Lower bounds from spin-reflection positivity for a 15-site piece of the square lattice in the attractive Hubbard model

The sites, with one orbital each, lie on a square grid:

 1   2       3   4
 5   6   7   8   9
10  11  12
13  14
    15

The 19 nearest-neighbour bonds are 1–2, 3–4, 5–6–7–8–9, 10–11–12, 13–14–15, 1–5, 2–6, 3–8, 4–9, 5–10, 6–11, 7–12, 10–13 and 11–14. The Hamiltonian is H = −t Σ hᵢⱼ + U Σ nᵢ↑nᵢ↓, where hᵢⱼ = Σσ (c†ᵢσ cⱼσ + h.c.) hops along a bond. Here t = 1 and U = −8, so energies are in units of t.

E(N) is the lowest energy of this finite lattice model with N electrons. We certify E(4) and its even neighbours.

Bounds are rounded outwards (lower ones down, upper ones up), unless marked ≈. Differences and percentages come from the printed numbers, and errors marked < are rounded up.

Every multiplet of 4 electrons has a state with two of each spin. Its amplitudes form a 105×105 matrix W, indexed by the up and down occupations a and b. H acts as L(W) = TW + WT + D∘W, where T is the one-body operator for two spinless fermions, ∘ multiplies entries and D(a, b) = −8a·b. So D is minus a Gram matrix.

Replacing a Hermitian W by |W| can't raise that term and changes no other, so some lowest state has W₀ ⪰ 0 (Lieb). If W ≻ 0 and L(W) ⪰ eW, then E(4) tr(W₀W) = tr(W₀L(W)) ≥ e tr(W₀W). This matrix form of Barta's bound needs only 105×105 factorizations for 11,025 amplitudes. The one-electron levels are ±2.903, ±2.159, ±1.785, ±1.386, ±0.809, ±0.391 and 0 (three times). W = 1 has L(W) = 2T − 16, so the lowest two give e ≈ 2×(−5.062) − 16 = −26.124. The best determinant found gives −17.79407 and a converged Lanczos vector −18.70432. Errors below are measured from the latter, as shares of the correlation energy between the two, 0.91025.

The matrix exp(−βT) is a number-projected BCS state, and multiplying its entries by exp(−gD), a Gutzwiller factor, keeps it positive. With tr W² = 1 and δ = 10⁻⁷ added to the diagonal, the largest e and the Rayleigh quotient bracket E(4) (a dash is below −100):

β | g = 0 | g = 0.05 | g = 0.1 | g = 0.2 | g = 0.3
0.1 | [−22.8, −17.4] | [−23.7, −17.0] | [−24.4, −16.7] | [−25.3, −16.3] | [−25.8, −16.1]
0.2 | [−20.4, −18.19] | [−21.8, −17.82] | [−22.9, −17.3] | [−24.5, −16.6] | [−25.4, −16.3]
0.3 | [−29, −18.26] | [−20.2, −18.24] | [−21.6, −17.84] | [−23.7, −16.9] | [−25.0, −16.4]
0.5 | [−72, −17.4] | [−24.2, −18.35] | [−19.68, −18.36] | [−22.3, −17.4] | [−24.2, −16.7]
1 | [–, −15.0] | [−37, −17.1] | [−23.0, −18.26] | [−20.7, −18.10] | [−22.7, −17.1]
2 | [–, −13.5] | [−45, −15.6] | [−28.6, −17.2] | [−22.9, −18.19] | [−22.6, −17.4]

The best lower bound here, at β = 0.5 and g = 0.1, errs by 107%, and the best upper bound, at the same point, by 38%. Lanczos vectors grown from W = 1 needn't be positive, so δ is tuned for their lower bounds.

steps | least eigenvalue of W | δ | E(4) ≥ | error | E(4) ≤ | error
4 | 0.02 | 0.03 | −19.67 | 106% | −18.397 | 34%
8 | −0.01 | 0.03 | −20.41 | 187% | −18.654 | 5.5%
12 | −0.01 | 0.03 | −21.03 | 255% | −18.692 | 1.4%
16 | −4×10⁻⁵ | 0.001 | −19.45 | 82% | −18.6997 | 0.51%
24 | −10⁻⁴ | 0.01 | −20.13 | 157% | −18.7031 | 0.13%
32 | 9×10⁻⁴ | 0.001 | −19.05 | 38% | −18.70422 | 0.011%
48 | 7×10⁻⁴ | 10⁻⁵ | −18.7073 | 0.33% | −18.70432 | <0.002%

After 119 Lanczos steps, W's eigenvalues begin 0.530, 0.308, 0.271, 0.240 and 0.233. With δ = 10⁻⁹ it proves −18.70434 ≤ E(4) ≤ −18.70432, in 0.09 s. Other sectors go the same way.

N | size of W | free electrons | E(N) ≥ | E(N) ≤ | E(N) − E(N − 2)
2 | 15 | −5.806 | −9.5740 | −9.5739 | –
4 | 105 | −10.124 | −18.7044 | −18.7043 | [−9.1305, −9.1303]
6 | 455 | −13.694 | −27.7121 | −27.7120 | [−9.0078, −9.0076]
8 | 1365 | −16.466 | −36.4463 | −36.4462 | [−8.7343, −8.7341]

So at N = 4 the next pair costs 0.1225 to 0.1229 more than the last, against 0.748 for free electrons.